Casimir bounds for Ni₆Cu₄ as a 10-site fragment of the simple cubic lattice

Sites 1, 3, 4, 6, 8, 10 are Ni²⁺ (s = 1); sites 2, 5, 7, 9 are Cu²⁺ (s = 1/2). H = Σ J Sᵢ·Sⱼ over 12 bonds (model values, cm⁻¹):
J = 60 on 1–2, 1–5, 2–6, 3–5, 3–9, 4–5, 4–7, 5–6, 5–8, 5–10, 7–8, 9–10
Bound E₀, the lowest of its 11,664 energies, by splitting H into solvable pieces.

Bounds are rounded outwards (lower ones down, upper ones up). Gaps, the slack and its shares come from the printed numbers.

If H is a sum of pieces, E₀ is at least the sum of their lowest eigenvalues. S(A) sums the spins on the sites A, so S(A)² = Σ s(s+1) + 2Σ Sᵢ·Sⱼ. Two such spins of sizes a and b, coupled to c (written a ⊗ b → c), have S(A)·S(B) = [c(c+1) − a(a+1) − b(b+1)]/2. Images are under the 48 symmetries generated by (4 8), (3 4)(7 9)(8 10) and (1 3)(2 9)(6 10).

Minimizing each bond, E₀ ≥ −12×60×(1/2)×(1 + 1) = −720. That would need S₅·S(1,3,4,6,8,10) = −6×1 = −6, below its minimum −3.5.

A star is a site with some of its neighbours. A linear program shares the couplings among stars:
  60 S₅·S(1,3,4,6,8,10) ≥ −60×(1/2)×(6 + 1) = −210
  60 S₂·S(1,6) ≥ −60×(1/2)×(2 + 1) = −90; likewise S₇·S(4,8) and S₉·S(3,10)
So E₀ ≥ −210 − 3×90 = −480. Bicliques such as S(1,6)·S(2,5) gain nothing.

Any state's mean energy bounds E₀ from above. A collinear state with 2, 5, 7, 9 down satisfies every bond and gives −12×30 = −360. In a coupled state Sᵢ acts as gᵢS(A) (projection theorem), with g = 1 at first. Joining A to B adds the energy K times the product S(A)·S(B), where K = Σ J gᵢgⱼ over the bonds between them:
  Align S(1,6) to 2: g = 1/2.
  Align S(3,10) to 2: g = 1/2.
  Align S(4,8) to 2: g = 1/2.
  S(4,8) with S₇, 2 ⊗ 1/2 → 3/2: product (3.75 − 6 − 0.75)/2 = −1.5, K = 2×60×(1/2) = 60, energy −90; g scales by (6 − 1.5)/3.75 = 6/5 and −1/5.
  S(3,10) with S₉, 2 ⊗ 1/2 → 3/2: product (3.75 − 6 − 0.75)/2 = −1.5, K = 2×60×(1/2) = 60, energy −90; g scales by (6 − 1.5)/3.75 = 6/5 and −1/5.
  S(1,6) with S₂, 2 ⊗ 1/2 → 3/2: product (3.75 − 6 − 0.75)/2 = −1.5, K = 2×60×(1/2) = 60, energy −90; g scales by (6 − 1.5)/3.75 = 6/5 and −1/5.
  S(3,9,10) with S(4,7,8), 3/2 ⊗ 3/2 → 3: product (12 − 3.75 − 3.75)/2 = 2.25, K = 0, energy 0; g scales by 1/2 and 1/2.
  S(1,2,6) with S(3,4,7,8,9,10), 3/2 ⊗ 3 → 9/2: product (24.75 − 3.75 − 12)/2 = 4.5, K = 0, energy 0; g scales by (3.75 + 4.5)/24.75 = 1/3 and 2/3.
  S(1,2,3,4,6…10) with S₅, 9/2 ⊗ 1/2 → 4: product (20 − 24.75 − 0.75)/2 = −2.75, K = 6×60×(1/5) = 72, energy −198.
So E₀ ≤ −3×90 − 198 = −468, with S = 4.

method | certified E₀ | relative gap to −470.05
12 bonds | ≥ −720.00 | 53%
+ 66 stars | ≥ −480.00 | 2.1%
+ 3 bicliques | ≥ −480.00 | 2.1%
+ mixtures of S(A)², S(B)², S(A)·S(B) (<0.1 s) | ≥ −480.00 | 2.1%
SDP, ⟨O†O⟩ ≥ 0 for O linear in the spins (7 moments, <0.1 s) | ≥ −881.82 | 88%
SDP, O quadratic (65 moments, <0.1 s) | ≥ −470.33 | 0.060%
collinear | ≤ −360.00 | 23%
coupled | ≤ −468.00 | 0.44%
diagonalization (blocks ≤ 530, 0.1 s) | −470.06 to −470.05 | 0

Uncertified ⟨Sᵢ·Sⱼ⟩, averaged over images, in the ground state (coupled state in brackets): −0.746 (−0.750) on 1–2, −0.560 (−0.550) on 1–5. The last split's slack, −470.05 + 480 = 9.95, divides among its pieces by how far their means in that state (from unrounded correlations) exceed their minima:
piece | mean | minimum | share with images
60 S₅·S(1,3,4,6,8,10) | −201.67 | −210 | 84%
60 S₂·S(1,6) | −89.46 | −90 | 16%

Diagonalization finds S = 4 for the ground state. It puts other total spins, led by 3, above −435.00, so at least 35.05 cm⁻¹ higher.